Random springs in a harmonic triangular tube: the zero-point energy

Atoms of mass 1 on the infinite triangular tube (three legs, joined by a triangle of rungs at every step) have one displacement x each. A site has 2 leg bonds and 2 rung bonds. A bond costs ½K(x_i − x_j)², with K = 1 (leg) and 2 (rung). Independently, with probability 2/3, each leg bond has its stiffness multiplied by 1/4.
Bound the quantum ground-state energy per atom, e, with ħ = 1.

Bounds and ranges, including those in percent, are rounded outwards (lower ends down, upper ends up). Gaps and other percentages come from the printed bounds.

Let ξ = 1 or 1/4 be the factor on a leg bond's stiffness, so that ξ_k = ⟨ξᵏ⟩ = 1/2, 3/8, 11/32, 43/128. With D the force-constant matrix in mass-weighted coordinates, e = ½ tr √D per atom. This is 1.15125 to 1.15130 if every ξ = 1, and 0.95560 to 0.95564 if every ξ = 1/4. It is jointly concave in the ξ's and, as a trace norm, jointly convex in their square roots. By Jensen's inequality, the uniform crystal with ξ = 1/2 gives e ≤ 1.0309, and that with ξ = 4/9 = ⟨√ξ⟩² gives e ≥ 1.0154. Raising one ξ lowers D^(−1/2), and with it the slope of e in any other, so e is also concave in the probability. Two pure domains thus give e ≥ 1/3 × 1.15125 + 2/3 × 0.95560 ≥ 1.0208.

At most μ₀ = 1 mode per atom can have ω > 0. The moments μ_k = tr Dᵏ per atom are sums over closed walks on the springs. Staying on one has the weight K(1/m_i + 1/m_j), and stepping to another at the same atom ±K/m. Using one leg bond j times brings a factor ξ_j:
μ₁ = 4 + 2ξ₁ = 5
μ₂ = 24 + 16ξ₁ + 4ξ₂ + 2ξ₁² = 34
μ₃ = 144 + 144ξ₁ + 48ξ₂ + 24ξ₁² + 8ξ₃ + 12ξ₁ξ₂ = 245
μ₄ = 864 + 1152ξ₁ + 512ξ₂ + 352ξ₁² + 128ξ₃ + 192ξ₁ξ₂ + 16ξ₄ + 32ξ₁ξ₃ + 18ξ₂² + 4ξ₁²ξ₂ = 58041/32

Now 2e sums ω over the modes, and μ_k sums ω²ᵏ. By Hölder's inequality, e ≤ ½√(μ₀μ₁) ≤ 1.1181 and e ≥ ½√(μ₁³/μ₂) ≥ 0.9587. Polynomials that are nonnegative for ω ≥ 0 and have no odd power beyond ω, summed over the modes, do better:
(ω − 1)²(ω − 2.5)²(ω² + 7ω + 14.75) = ω⁶ − 17ω⁴ + 138.1875ω² − 214.375ω + 92.1875 ≥ 0, so 428.75e ≤ 92.1875μ₀ + 138.1875μ₁ − 17μ₂ + μ₃, or e ≤ 1.0499.
ω(ω − 2)²(ω − 3)²(31ω³ + 310ω² + 1111ω + 1500) = 31ω⁸ − 842ω⁶ + 8623ω⁴ − 50004ω² + 54000ω ≥ 0, so 108000e ≥ 50004μ₁ − 8623μ₂ + 842μ₃ − 31μ₄, or e ≥ 0.9898.

Such polynomials with n double roots need the moments up to μ_2n, and the best roots are Gauss nodes. The moments are exact, from an expansion in the fluctuations of ξ with the listed number of terms.
n | μ_2n/μ_(2n−1) | terms | e ≥ | e ≤ | gap/upper bound | seconds from n − 1 to n
2 | 7.40 | 46 | 0.995 | 1.043 | 4.6% | 0.003
3 | 7.70 | 190 | 1.0137 | 1.0341 | 2.0% | 0.003
4 | 7.97 | 726 | 1.0170 | 1.0299 | 1.3% | 0.007
5 | 8.20 | 2614 | 1.0204 | 1.0283 | 0.77% | 0.01
6 | 8.38 | 9034 | 1.0214 | 1.0274 | 0.58% | 0.05
8 | 8.65 | 98725 | 1.0230 | 1.0265 | 0.34% | 0.7
10 | 8.82 | 1007010 | 1.02379 | 1.02598 | 0.21% | 9
11 | 8.88 | 3162364 | 1.02407 | 1.02583 | 0.17% | 27
In all, 1.02407 ≤ e ≤ 1.02583.

The random mixture lies 0.3% to 0.5% above two pure domains. At other probabilities, with n = 10:
probability | μ₁ | μ₂ | e ≥ | e ≤ | excess over domains
0.1 | 5.85 | 44.13625 | 1.13219 | 1.13388 | 0.04% to 0.20%
0.25 | 5.625 | 41.383 | 1.10456 | 1.10638 | 0.1% to 0.4%
0.5 | 5.25 | 36.90625 | 1.05686 | 1.05892 | 0.3% to 0.6%
0.75 | 4.875 | 32.570 | 1.00685 | 1.00908 | 0.2% to 0.5%
0.9 | 4.65 | 30.03625 | 0.97566 | 0.97783 | 0.04% to 0.28%